Two coupled potential curves

(a) A particle on the line with two internal states has H = −d²/dx² + [[V₁, C], [C, V₂]] (ħ²/2m = 1), with V₁ = x² + 2x, V₂ = 4x² − x + 4 and C = 5. Enclose its lowest energy E₀.
(b) As in (a), with V₂ = 4x² − 2x + 4.
(c) As in (a), with V₂ = 4x² − 4x + 4.

Bounds are rounded outwards (lower ones down, upper ones up). Gaps and percentages come from the rounded numbers as printed.

(a) Each channel obeys −d²/dx² ≥ W′ − W² with a W of its own. So with Uᵢ = Vᵢ + Wᵢ′ − Wᵢ², H ≥ E if U₁ > E and (U₁ − E)(U₂ − E) ≥ C² everywhere.

The uncoupled oscillators' W₁ = x + 1 and W₂ = 2x − 1/4 give the constants 0 and 95/16, so E₀ ≥ 95/32 − √((95/32)² + 25) > −2.847.

Take W₁ = W₂ = 5x/6 + 1/4, and E = −11/4. Then
  U₁ − E = 11x²/36 + 19x/12 + 169/48 = (11/36)(x + 57/22)² + 97/66
  U₂ − E = 119x²/36 − 17x/12 + 361/48
  (U₁ − E)(U₂ − E) − C² = 1309x⁴/1296 + 1037x³/216 + 10103x²/864 + 1993x/288 + 3409/2304 = (1309/1296)(x² + 183x/77 + 3/4)² + (57121/18900)(x + 525/956)² + 603313x²/415800
so E₀ ≥ −11/4 = −2.75.

Take W₁ = 11x/12 + 1/2 and W₂ = 11x/6 + 1/2, and E = −37/15. Then
  U₁ − E = 23x²/144 + 13x/12 + 47/15 = (23/144)(x + 78/23)² + 1789/1380
  U₂ − E = 23x²/36 − 17x/6 + 161/20
  (U₁ − E)(U₂ − E) − C² = 529x⁴/5184 + 23x³/96 + 377x²/1728 − 113x/720 + 67/300 = (529/5184)x²(x + 27/23)² + (67/864)(x − 339/335)² + 23143/160800
so E₀ ≥ −37/15 > −2.467.

Upper bound. Put exp(−a(x − bᵢ)²/2) in channel i, with overlap exp(−a(b₁ − b₂)²/4). For a = 5/4, b₁ = −1/2 and b₂ = −1/4, the channels' energies are 5/8 + 2/5 − 3/4 = 11/40 and 5/8 + 8/5 + 9/2 = 269/40, and their coupling is 5e^(−5/256). So E₀ ≤ 7/2 − √((129/40)² + 25e^(−5/128)) < −2.368.

So −2.467 ≤ E₀ ≤ −2.368, a gap of 8.5% of the height above the lower adiabatic curve's minimum (1.16). Numerically (uncertified) E₀ ≈ −2.3984. On the same scale the lower bounds −2.847, −2.750 and −2.467 miss it by 39%, 30% and 5.9%, and the upper by 2.6%.

(b) The uncoupled oscillators' W₁ = x + 1 and W₂ = 2x − 1/2 give the constants 0 and 23/4, so E₀ ≥ 23/8 − √((23/8)² + 25) = 23/8 − √2129/8 > −2.893.

Take W₁ = W₂ = 7x/8 + 5/16, and E = −8/3. Then
  U₁ − E = 15x²/64 + 93x/64 + 2645/768 = (15/64)(x + 31/10)² + 143/120
  U₂ − E = 207x²/64 − 163x/64 + 5717/768
  (U₁ − E)(U₂ − E) − C² = 3105x⁴/4096 + 8403x³/2048 + 75227x²/8192 + 50273x/24576 + 375865/589824 = (x + 1/6)²[(3105/4096)(x + 5257/2070)² + 120967/44160] + (1/4)(x − 29/24)² + 139/2304
so E₀ ≥ −8/3 > −2.667.

Take W₁ = 11x/12 + 1/2 and W₂ = 11x/6 + 1/4, and E = −29/12. Then
  U₁ − E = 23x²/144 + 13x/12 + 37/12 = (23/144)(x + 78/23)² + 86/69
  U₂ − E = 23x²/36 − 35x/12 + 131/16
  (U₁ − E)(U₂ − E) − C² = 529x⁴/5184 + 391x³/1728 + 815x²/6912 − 71x/576 + 47/192 = (529/5184)(x² + 51x/46 − 3/8)² + (53/768)(x − 59/212)² + 27487/122112
so E₀ ≥ −29/12 > −2.417.

For a = 5/4, b₁ = −1/2 and b₂ = −1/4, the channels' energies are 5/8 + 2/5 − 3/4 = 11/40 and 5/8 + 8/5 + 19/4 = 279/40, and their coupling is 5e^(−5/256). So E₀ ≤ 29/8 − √((67/20)² + 25e^(−5/128)) < −2.313.

So −2.417 ≤ E₀ ≤ −2.313, a gap of 9.2% of the height above the lower adiabatic curve's minimum (1.13). Numerically (uncertified) E₀ ≈ −2.3488. On the same scale the lower bounds −2.893, −2.667 and −2.417 miss it by 48%, 28% and 6.0%, and the upper by 3.2%.

(c) The uncoupled oscillators' W₁ = x + 1 and W₂ = 2x − 1 give the constants 0 and 5, so E₀ ≥ 5/2 − √((5/2)² + 25) = 5/2 − 5√5/2 > −3.091.

Take W₁ = W₂ = 3x/4, and E = −8/3. Then
  U₁ − E = 7x²/16 + 2x + 41/12 = (7/16)(x + 16/7)² + 95/84
  U₂ − E = 55x²/16 − 4x + 89/12
  (U₁ − E)(U₂ − E) − C² = 385x⁴/256 + 41x³/8 + 671x²/96 + 7x/6 + 49/144 = (385/256)x²(x + 656/385)² + (x + 7/12)² + 59999x²/36960
so E₀ ≥ −8/3 > −2.667.

For a = 1, b₁ = −1/2 and b₂ = 0, the channels' energies are 1/2 + 1/2 − 3/4 = 1/4 and 1/2 + 2 + 4 = 13/2, and their coupling is 5e^(−1/16). So E₀ ≤ 27/8 − √((25/8)² + 25e^(−1/8)) < −2.266.

So −2.667 ≤ E₀ ≤ −2.266, a gap of 37% of the height above the lower adiabatic curve's minimum (1.08). Numerically (uncertified) E₀ ≈ −2.3113. On the same scale the lower bounds −3.091 and −2.667 miss it by 72% and 33%, and the upper by 4.2%.